Rydberg blockade on a 23-site patch of the triangular lattice, at detuning Δ = 2

23 atoms sit on a triangular grid of spacing 1 (dots are empty):
   .   1   2   .   .   3
 4   5   6   7   8   9
  10  11  12  13  14   .
15  16  17  18  19   .
  20  21  22  23   .   .
A radius of 1.9 blockades 86 pairs. No such pair may be doubly excited. In units of half the Rabi frequency, H = −Σ σˣᵢ − Δk on the allowed configurations, where k counts excited atoms and Δ = 2. Bound the lowest energy E₀.

Bounds, including those on Hψ/ψ, ⟨k⟩ and the cliques' levels, are rounded outwards (lower ones down, upper ones up) unless marked ≈. Widths come from the printed bounds.

Keeping the blockade only inside the cliques {1,2,5,6}, {3,9}, {4,10,11,15}, {7,8,13,14}, {12,18,19,22}, {16,17,20,21}, {23} enlarges the space, which can only lower the energy. Each clique is then a superatom whose drive grows as √size, with lowest level −(2 + √(4 + 4×4))/2 > −3.237, −(2 + √(4 + 4×2))/2 > −2.733 and −(2 + √(4 + 4×1))/2 > −2.415, so E₀ ≥ −5×3.237 − 2.733 − 2.415 = −21.333.

Off-diagonal elements are ≤ 0, so E₀ ≥ min Hψ/ψ for any ψ > 0 (Barta). The N(k) configurations with k excitations leave at most F(k) atoms free to be excited. Take ψ = 0.92ᵏ. Then Hψ/ψ (last column) is lowest for an excited set that leaves the most free:
k | N | such a set | its free atoms | F | −k/0.92 − 2k − 0.92F ≥
0 | 1 | {} | {1…23} | 23 | −21.16
1 | 23 | {3} | {1,2,4,5,6,7,10…23} | 20 | −21.49
2 | 167 | {3,14} | {1,2,4,5,6,10,11,12,15,16,17,20,21,22,23} | 15 | −19.98
3 | 480 | {3,14,23} | {1,2,4,5,6,10,11,12,15,16,20,21} | 12 | −20.31
4 | 559 | {2,3,14,23} | {4,10,11,15,16,20,21} | 7 | −18.79
5 | 231 | {1,3,12,14,23} | {10,15,20,21} | 4 | −19.12
6 | 27 | {1,3,10,12,14,21} | {23} | 1 | −19.45
7 | 1 | {1,3,10,12,14,21,23} | {} | 0 | −21.61
So this ψ gives E₀ ≥ −21.61. From above, ψ = 6.2ᵏ weights the rows by N×38.44ᵏ, mostly k = 5 (8.4%), k = 6 (37.6%) and k = 7 (53.5%). The unrounded weights give ⟨k⟩ ≥ 6.440, so E₀ ≤ −(2 + 2/6.2)⟨k⟩ ≤ −14.95.

Now let ψ be any function of k. Barta gives E₀ ≥ −19.36 if every ratio r(k) = ψ(k+1)/ψ(k) has F(k)r(k) ≤ 19.36 − 2k − k/r(k−1). Rounding each down:
  r(0) = 19.36/23 → 0.8417
  r(1) = (19.36 − 2 − 1/0.8417)/20 → 0.8085
  r(2) = (19.36 − 4 − 2/0.8085)/15 → 0.859
  r(3) = (19.36 − 6 − 3/0.859)/12 → 0.8222
  r(4) = (19.36 − 8 − 4/0.8222)/7 → 0.9278
  r(5) = (19.36 − 10 − 5/0.9278)/4 → 0.9927
  r(6) = (19.36 − 12 − 6/0.9927)/1 → 1.3158
and finally 19.36 − 14 − 7/1.3158 ≈ 0.040 ≥ 0. This is a tridiagonal eigenproblem with squared off-diagonals (k+1)F(k) = 23, 40, 45, 48, 35, 24, 7. Rayleigh's upper bound replaces F(k) by its mean (k+1)N(k+1)/N(k), giving 23, 2²×167/23 ≈ 29.0, 3²×480/167 ≈ 25.9, 4²×559/480 ≈ 18.6, 5²×231/559 ≈ 10.3, 6²×27/231 ≈ 4.21, 7²×1/27 ≈ 1.81.

Barta's and Rayleigh's bounds, each optimized separately, with parameters counted after symmetry and widths relative to the 2.9537 that driving provably gains below −14:
  ψ(k), from the two tridiagonal eigenvalues (7 parameters): [−19.3577, −15.1551], 142%
  a factor per excited atom (23 parameters, 0.1 s): [−19.6490, −16.9474], 91%
  × a function of k (29 parameters, 0.1 s): [−18.0711, −16.9487], 38%
  × a factor per free atom (51 parameters, 0.6 s): [−17.0696, −16.9532], 3.9%
  eigenvector (all 1489 configurations): [−16.9538, −16.9537]

With 51 parameters, the ψ found by minimizing ⟨H⟩ has min Hψ/ψ ≈ −22.70, while Barta's best ψ has ⟨H⟩ ≈ −16.81.

Eigenvectors also give E₀ ≥ −15.5139 at Δ = 1.75 and −18.4467 at 2.25. By concavity in Δ, the ground state's ⟨k⟩ lies between 4(16.9537 − 15.5139) = 5.7592 and 4(18.4467 − 16.9537) = 5.972.